Positive kernels for the spin-½ chain with XX couplings (3/4)^(r − 1)

Each site n ∈ ℤ has a spin Sₙ of length ½ (ħ = 1), and

H = Σₙ Σᵣ J(r) (SˣₙSˣₙ₊ᵣ + SʸₙSʸₙ₊ᵣ),

with J(r) = (3/4)^(r − 1) for every r ≥ 1. Bound the ground-state energy per site, e, with no cut-off on the range.

Bounds are rounded outwards (lower ones down, upper ones up), and each term of a lower bound, such as the self-energy, is rounded down. Gaps and percentages come from the printed numbers.

For a block of ℓ adjacent spins with total spin T, let Q(ℓ) = (Tˣ)² + (Tʸ)² ≥ 0. Summed over positions, it holds each pair at distance r < ℓ with weight 2(ℓ − r), and each [(Sˣₙ)² + (Sʸₙ)²] with weight ℓ. Since J = 1, 3/4, 9/16, 27/64, 81/256, 243/1024, … is convex, the numbers a(ℓ) = [J(ℓ − 1) − 2J(ℓ) + J(ℓ + 1)]/2 are positive: a(4) = 9/512, a(5) = 27/2048, a(6) = 81/8192, a(7) ≈ 0.00742, …. Per site, the sum of a(ℓ)Q(ℓ) over ℓ ≥ 4 is ½G(0) [(Sˣₙ)² + (Sʸₙ)²] + Σᵣ G(r) [SˣₙSˣₙ₊ᵣ + SʸₙSʸₙ₊ᵣ], where G equals J for r ≥ 3 and continues inwards along a straight line, G(2) = 45/64, G(1) = 27/32 and G(0) = 63/64. G is called a positive kernel because this operator is nonnegative. Odd blocks have half-integer spin and Q ≥ 1/2, so it is even at least (1/2)[a(5) + a(7) + …] ≥ 0.0150.

Taking that operator out of H leaves J − G = 5/32 at r = 1 and 3/64 at r = 2, and the self-energy −(63/128) [(Sˣₙ)² + (Sʸₙ)²] = −63/256. Apart from that constant, this is the sum of the translates of

K = (5/64) (Sˣ₁Sˣ₂ + Sʸ₁Sʸ₂ + Sˣ₂Sˣ₃ + Sʸ₂Sʸ₃) + (3/64) (Sˣ₁Sˣ₃ + Sʸ₁Sʸ₃),

and so at least K's lowest level per site. The sectors of K begin at (3 − √209)/256 ≈ −0.0448 for total Sᶻ = ±½ (3 states) and 0 for ±3/2 (1). So e ≥ −0.0448 − 0.2461 + 0.015 = −0.2759.

A matrix-product state of bond dimension 24, with blocks of over 49 spins bounded piecewise by Cauchy–Schwarz, gives e ≤ −0.2509. It has ⟨Q(4)⟩ = 0.49, ⟨Q(5)⟩ = 0.51, ⟨Q(6)⟩ = 0.50, ⟨Q(7)⟩ = 0.51 and ⟨Q(12)⟩ = 0.52. Its Σ a(ℓ)[⟨Q(ℓ)⟩ − min Q(ℓ)] over 4 ≤ ℓ ≤ 49 is 0.0204, which is 82% of the gap from −0.2509 down to −0.2759.

Using only blocks with ℓ ≥ 6 gives G(0), …, G(4) ≈ 0.7119, 0.6328, 0.5537, 0.4746, 0.3955, so J − G ≈ 0.3672, 0.1963, 0.0879, 0.0264. Sharing each remaining term unevenly among its copies on five spins gives

K = 0.085 (Sˣ₁Sˣ₂ + Sʸ₁Sʸ₂) + 0.0986 (Sˣ₂Sˣ₃ + Sʸ₂Sʸ₃) + 0.0986 (Sˣ₃Sˣ₄ + Sʸ₃Sʸ₄) + 0.085 (Sˣ₄Sˣ₅ + Sʸ₄Sʸ₅) + 0.075 (Sˣ₁Sˣ₃ + Sʸ₁Sʸ₃) + 0.0463 (Sˣ₂Sˣ₄ + Sʸ₂Sʸ₄) + 0.075 (Sˣ₃Sˣ₅ + Sʸ₃Sʸ₅) + 0.04395 (Sˣ₁Sˣ₄ + Sʸ₁Sʸ₄) + 0.04395 (Sˣ₂Sˣ₅ + Sʸ₂Sʸ₅) + 0.0264 (Sˣ₁Sˣ₅ + Sʸ₁Sʸ₅).

The sectors of K begin at −0.0980 for total Sᶻ = ±½, −0.059 for ±3/2 and 0 for ±5/2. So e ≥ −0.0980 − 0.1780 (self-energy) + 0.0084 (odd blocks) − 0.0001 (rounding of the couplings) = −0.2677.

Below, couplings that fit in a cluster are bounded by minimizing over density matrices with equal left and right marginals. The longer ones are each set to their least value, −0.5 J(r), or absorbed in a kernel that equals J at those distances. It is the straight line, or an optimized one that may hold any squares of weighted sums of 25 adjacent spins and reweight the odd blocks. A gap is the distance to −0.2509 as a fraction of |e| ≈ 0.2509.

spins | ΣJ beyond the cluster | bond by bond | gap | straight line | gap | optimized | gap | its time
3 | 2.3 | −1.50001 | 498% | −0.2758 | 9.9% | −0.272 | 8.4% | 0.1 s
4 | 1.7 | −1.240 | 394% | −0.2756 | 9.8% | −0.272 | 8.4% | 0.2 s
5 | 1.3 | −0.948 | 278% | −0.2674 | 6.6% | −0.264 | 5.2% | 0.2 s
6 | 0.95 | −0.810 | 223% | −0.2673 | 6.5% | −0.264 | 5.2% | 0.2 s
7 | 0.71 | −0.633 | 152% | −0.262 | 4.4% | −0.2589 | 3.2% | 0.4 s
8 | 0.53 | −0.567 | 126% | −0.262 | 4.4% | −0.2589 | 3.2% | 3 s

Altogether −0.2589 ≤ e ≤ −0.2509. The lower bound comes from the table's optimized entry for eight spins, by a separate certificate that is not printed. On eight spins the optimized kernel leaves a gap of 0.0080, 40 times smaller than the 0.3161 from bounding far bonds one by one. The kernels there, and the uncertified means of SˣₙSˣₙ₊ᵣ + SʸₙSʸₙ₊ᵣ, are:

r | J | straight-line G | optimized G | mean with the optimized G | in the trial state
0 | – | 0.40 | 0.40 | – | –
1 | 1.0 | 0.37 | 0.38 | −0.307 | −0.273
2 | 0.75 | 0.33 | 0.36 | 0.122 | 0.050
3 | 0.56 | 0.30 | 0.33 | −0.112 | −0.037
4 | 0.42 | 0.27 | 0.29 | 0.096 | 0.023
5 | 0.32 | 0.23 | 0.25 | −0.112 | −0.019
6 | 0.24 | 0.20 | 0.21 | 0.122 | 0.014
7 | 0.18 | 0.17 | 0.17 | −0.307 | −0.011